The magnetization curve of the spin-(1, 3/2) Heisenberg chain with single-ion anisotropy

Each cell n ∈ ℤ has spins aₙ and bₙ of lengths 1 and 3/2 (ħ = 1), and

H = H₀ − h Sᶻ_total, with H₀ = Σₙ [aₙ·bₙ + bₙ·aₙ₊₁ − 0.25 [(aᶻₙ)² + (bᶻₙ)²]].

Bound M, the ground state's Sᶻ per cell, for h ≥ 0.

Bounds on energies, M and h are rounded outwards (lower ones down, upper ones up). Widths come from the printed bounds.

Let e(h) be the ground-state energy per cell. At h = 1.6, the translates of

K = 0.7 a₁·b₁ + 0.3 a₂·b₂ + b₁·a₂ − 0.1 (aᶻ₁)² − 0.15 (aᶻ₂)² − 0.1 (bᶻ₁)² − 0.15 (bᶻ₂)² − 0.9 aᶻ₁ − 0.7 aᶻ₂ − 1.7 bᶻ₁ + 0.1 bᶻ₂

add up to H. The lowest sectors of K begin at −5.256 for total Sᶻ = −1 (25 states), −5.377 for 0 (28), −5.3963 for 1 (25) and −5.393 for 2 (18). So e(1.6) ≥ −5.397.

Below, L ≤ e comes in the same way from clusters of up to seven spins, with optimized weights. These are separate certificates, which are not printed, and L(1.6) = −5.3184 improves on the bound from K. A matrix-product state with ⟨H₀⟩ ≤ ε and magnetization m (both rounded safely) gives e ≤ U = ε − hm, rounded up. Reversing all spins shows that M ≥ 0 for h > 0. A ground state at h is a trial state at h′, so (h′ − h)M ≤ U(h) − L(h′), and the best h′ on each side gives the last column. A cluster certificate proves M = 2.5 for h > 4.653.

h | ε | m | U | L | proved M
0 | −4.5115 | 0.5 | −4.5115 | −4.528 | within ±0.51
0.4 | −4.5115 | 0.5 | −4.7115 | −4.7174 | 0.458 to 0.506
0.8 | −4.5115 | 0.5 | −4.9115 | −4.9165 | 0.485 to 0.509
1.2 | −4.5115 | 0.5 | −5.1115 | −5.1166 | 0.492 to 0.518
1.6 | −4.5115 | 0.5 | −5.3115 | −5.3184 | 0.495 to 0.542
2 | −4.5115 | 0.5 | −5.5115 | −5.528 | 0.49 to 0.80
2.4 | −3.6873 | 0.8774 | −5.793 | −5.83 | 0.66 to 1.12
2.8 | −2.9674 | 1.1548 | −6.2008 | −6.239 | 0.92 to 1.38
3.2 | −2.2 | 1.4107 | −6.7142 | −6.751 | 1.18 to 1.63
3.6 | −1.3339 | 1.6654 | −7.3293 | −7.363 | 1.44 to 1.87
4 | −0.3685 | 1.9195 | −8.0465 | −8.075 | 1.70 to 2.10
4.4 | 0.7224 | 2.1789 | −8.8647 | −8.883 | 1.97 to 2.37
4.8 | 2.1875 | 2.5 | −9.8125 | −9.8125 | 2.5

The trial energy −4.5115 − 0.5h exceeds L(0) by at most 0.0165 and L(2) by at most 0.0165, so 0.5 − 0.0165/h ≤ M ≤ 0.5 + 0.0165/(2 − h) in between. For 0.5 ≤ h ≤ 1.5, this keeps M within 0.467 to 0.533, where 1/2 is 1/5 of saturation. The trial state at h = 0 has, averaged over n, ⟨aᶻₙ⟩ = −0.787, ⟨bᶻₙ⟩ = 1.287, ⟨aₙ·bₙ⟩ = −1.915, ⟨bₙ·aₙ₊₁⟩ = −1.915, ⟨(aᶻₙ)²⟩ = 0.837 and ⟨(bᶻₙ)²⟩ = 1.891.

At h = 1.2, the rows 0.4 and 1.6 give (−4.7174 + 5.1115)/0.8 ≤ M ≤ (−5.1115 + 5.3184)/0.4. That interval depends on the cluster (a run of sites in the order a₁, b₁, a₂, …) as follows. The row a₁…b₂ beats the −5.397 of K on the same cluster, because K has simple weights in place of the optimal ones.

best of up to three clusters of each length, by the sum of both L | L(0.4) | L(1.6) | M(1.2) | width, as a part of saturation | time
a₁b₁a₂ | −5.083 | −5.447 | 0.03 to 0.84 | 32% | 0.05 s
a₁…b₂ | −4.796 | −5.396 | 0.39 to 0.72 | 13% | 0.2 s
a₁…a₃ | −4.738 | −5.332 | 0.466 to 0.552 | 3.4% | 0.3 s
a₁…b₃ | −4.728 | −5.33 | 0.479 to 0.547 | 2.7% | 1 s
first table (up to 7 spins) | −4.7174 | −5.3184 | 0.492 to 0.518 | 1.0% | 2 s

The rounded table can't prove an exactly flat plateau, but it limits how wide one can be. A state of magnetization M has ⟨H₀⟩ ≥ L + hM for every row of the first table. To be a ground state it must lie at or below every trial energy, which is possible only between the fields listed here for chosen values of M.

M | ⟨H₀⟩ ≥ | lowest h | highest h
1/2 | −4.5165 | 0 | (−3.6873 + 4.5165)/(0.8774 − 0.5) ≤ 2.20
3/2 | −1.951 | (−1.951 + 2.9674)/(1.5 − 1.1548) ≥ 2.94 | (−1.3339 + 1.951)/(1.6654 − 1.5) ≤ 3.74